Temple's bound for H₄³⁺ as an uneven chain

Nuclei 1–4, each of charge 1, are fixed on the z axis at 0, 3.75, 6.25 and 10. An electron in ℝ³, at distances r₁, …, r₄ from them, has H = −½Δ − 1/r₁ − 1/r₂ − 1/r₃ − 1/r₄ in atomic units. We enclose its ground energy E from a trial function's mean ⟨H⟩ and variance σ².

Bounds are rounded outwards (lower ones down, upper ones up), and gaps come from the printed numbers. Each basis's ⟨H⟩ and Eckart's numerator are rounded up, and ρ and Eckart's denominator down.

The point group D∞h makes the sites within {1,4} and {2,3} equivalent. The distances, which the sums use unrounded, are
site | to 1 | to 2 | to 3 | to 4 | others' charge/distance, summed | ⟨H⟩ in its 1s orbital
1 | 0 | 3.75 | 6.25 | 10 | 0.527 | −1.03
2 | 3.75 | 0 | 2.5 | 6.25 | 0.827 | −1.32

The ground state has no node, so the group leaves it unchanged, and all trial functions below are invariant too. If ρ is at most the next level of that symmetry, then ⟨(H−E)(H−ρ)⟩ ≥ 0, so E ≥ ⟨H⟩ − σ²/(ρ − ⟨H⟩) once ⟨H⟩ < ρ. Birman–Schwinger with N Sturmian shells on each of the 4 sites and a bounded tail certifies these floors under the first three such levels:
N | lowest | second | third | time
2 | −2.07 | −2.00 | −1.24 | 10 ms
4 | −1.54 | −1.32 | −0.814 | 10 ms
6 | −1.45 | −1.14 | −0.705 | 10 ms
8 | −1.43 | −1.08 | −0.676 | 20 ms
12 | −1.42 | −1.05 | −0.663 | 40 ms
20 | −1.412 | −1.035 | −0.6579 | 0.2 s
So take ρ = −1.04.

As a first trial function u, add up
e^(−0.5rᵢ²) for i = 1,4;
e^(−0.1rᵢ²) + 10e^(−0.5rᵢ²) + 7e^(−3rᵢ²) for i = 2,3.
With T = −½Δ and V = T − H, normalized u has ⟨T⟩ = 0.554, ⟨V⟩ = 1.947, ‖Tu‖² = 1.079, 2⟨Tu,Vu⟩ = 3.649 and ⟨V²⟩ = 4.814. So ⟨H⟩ is in [−1.394, −1.393] and σ² = ‖Hu‖² − ⟨H⟩² ≈ 1.079 − 3.649 + 4.814 − 1.943, from unrounded integrals, is at most 0.302, which gives E ≥ −1.394 − 0.302/0.353 ≥ −2.25.

Now give each site Gaussians with exponents 0.025×2.5ʲ, j = 0–31 for s, 1–10 for p, 1–6 for d and 2–4 for f, and keep their combinations of that symmetry; the interval integrals take 2.5 s. Temple uses the Ritz vector, and Lehmann's bound is Temple's maximized over the basis, which grows in j or in angular momentum, whichever gives the smaller σ². The split is the percentage of σ² within 0.12 of a site, from 0.12 to 1.2, and beyond 1.2 (uncertified).
basis | size | ⟨H⟩ | σ² ≤ | split | Temple | Lehmann | its gap/(−E)
s, j≤3 | 8 | −1.356 | 0.319 | 39/53/8 | −2.37 | −2.16 | 57%
s, j≤6 | 14 | −1.402 | 0.214 | 84/14/2 | −2.00 | −1.85 | 32%
s, j≤10 | 22 | −1.403 | 0.0511 | 80/11/9 | −1.55 | −1.53 | 9.0%
s, j≤15 | 32 | −1.4039 | 0.0145 | 30/40/30 | −1.444 | −1.439 | 2.5%
sp, j≤15 | 52 | −1.4095 | 0.00599 | 70/15/15 | −1.426 | −1.425 | 1.1%
sp, j≤20 | 62 | −1.40953 | 0.00227 | 20/39/41 | −1.4157 | −1.4149 | 0.38%
spd, j≤20 | 74 | −1.41007 | 0.000502 | 85/10/5 | −1.4115 | −1.4114 | 0.094%
spd, j≤25 | 84 | −1.410079 | 0.000122 | 40/39/21 | −1.41041 | −1.41035 | 0.019%
spdf, j≤25 | 90 | −1.410085 | 6.55×10⁻⁵ | 69/16/15 | −1.41027 | −1.41024 | 0.011%
spdf, j≤31 | 102 | −1.4100852 | 2.52×10⁻⁵ | 21/41/38 | −1.410154 | −1.410130 | 0.0032%
In the last row Temple's bound is 2.52×10⁻⁵/0.370 ≈ 6.8×10⁻⁵ under ⟨H⟩, and beats the Sturmian floor −1.412.

Raising the top exponent from 6.1 to 238 divides σ² by 4.2 and lifts Temple's bound by 0.45, while the unrounded ⟨H⟩ moves by 0.001. A missing cusp costs variance in proportion to (charge × ψ)² at the site. The best ψ has |ψ| = 0.028 at {1,4} and |ψ| = 0.42 at {2,3}, which, counting every site, predicts shares of <1% and 100%; within 0.12 of the sites, the row spd, j≤20 has 1% and 99%.

Leaving out some of the 102 functions moves the two unrounded bounds as follows:
left out | ⟨H⟩ rises by | Lehmann falls by
j>10 | 6.3×10⁻⁶ | 0.098
exponents up to 0.0625 | 6.1×10⁻⁶ | 1.5×10⁻⁵
p | 0.0015 | 0.0063
d | 0.00025 | 0.0023
f | 5.5×10⁻⁶ | 0.00011
those on {1,4} | 0.00047 | 0.00031
those on {2,3} | 0.24 | 0.36

The second level's floor from N = 2, −2.00, is under E itself and can't serve as ρ. With ρ = −1.32 from N = 4, Temple's last gap would be 0.00028 in place of 6.8×10⁻⁵. Ignoring symmetry, ρ couldn't exceed the first excited level, about −1.159 (uncertified), which would widen the gap at least 1.4-fold. Lehmann's method with two levels under ρ = −0.658 gives E ≥ −1.410107. Its floor for the second level of this symmetry, with the second Ritz value, puts that level in [−1.030967, −1.030943], which is [0.379118, 0.379164] above E. By Eckart's inequality, at most (⟨H⟩ − E)/(ρ − E) ≤ 2.2×10⁻⁵/0.370 ≤ 6.0×10⁻⁵ of the last Ritz vector's squared norm lies outside the true state. Altogether −1.410107 ≤ E ≤ −1.4100852.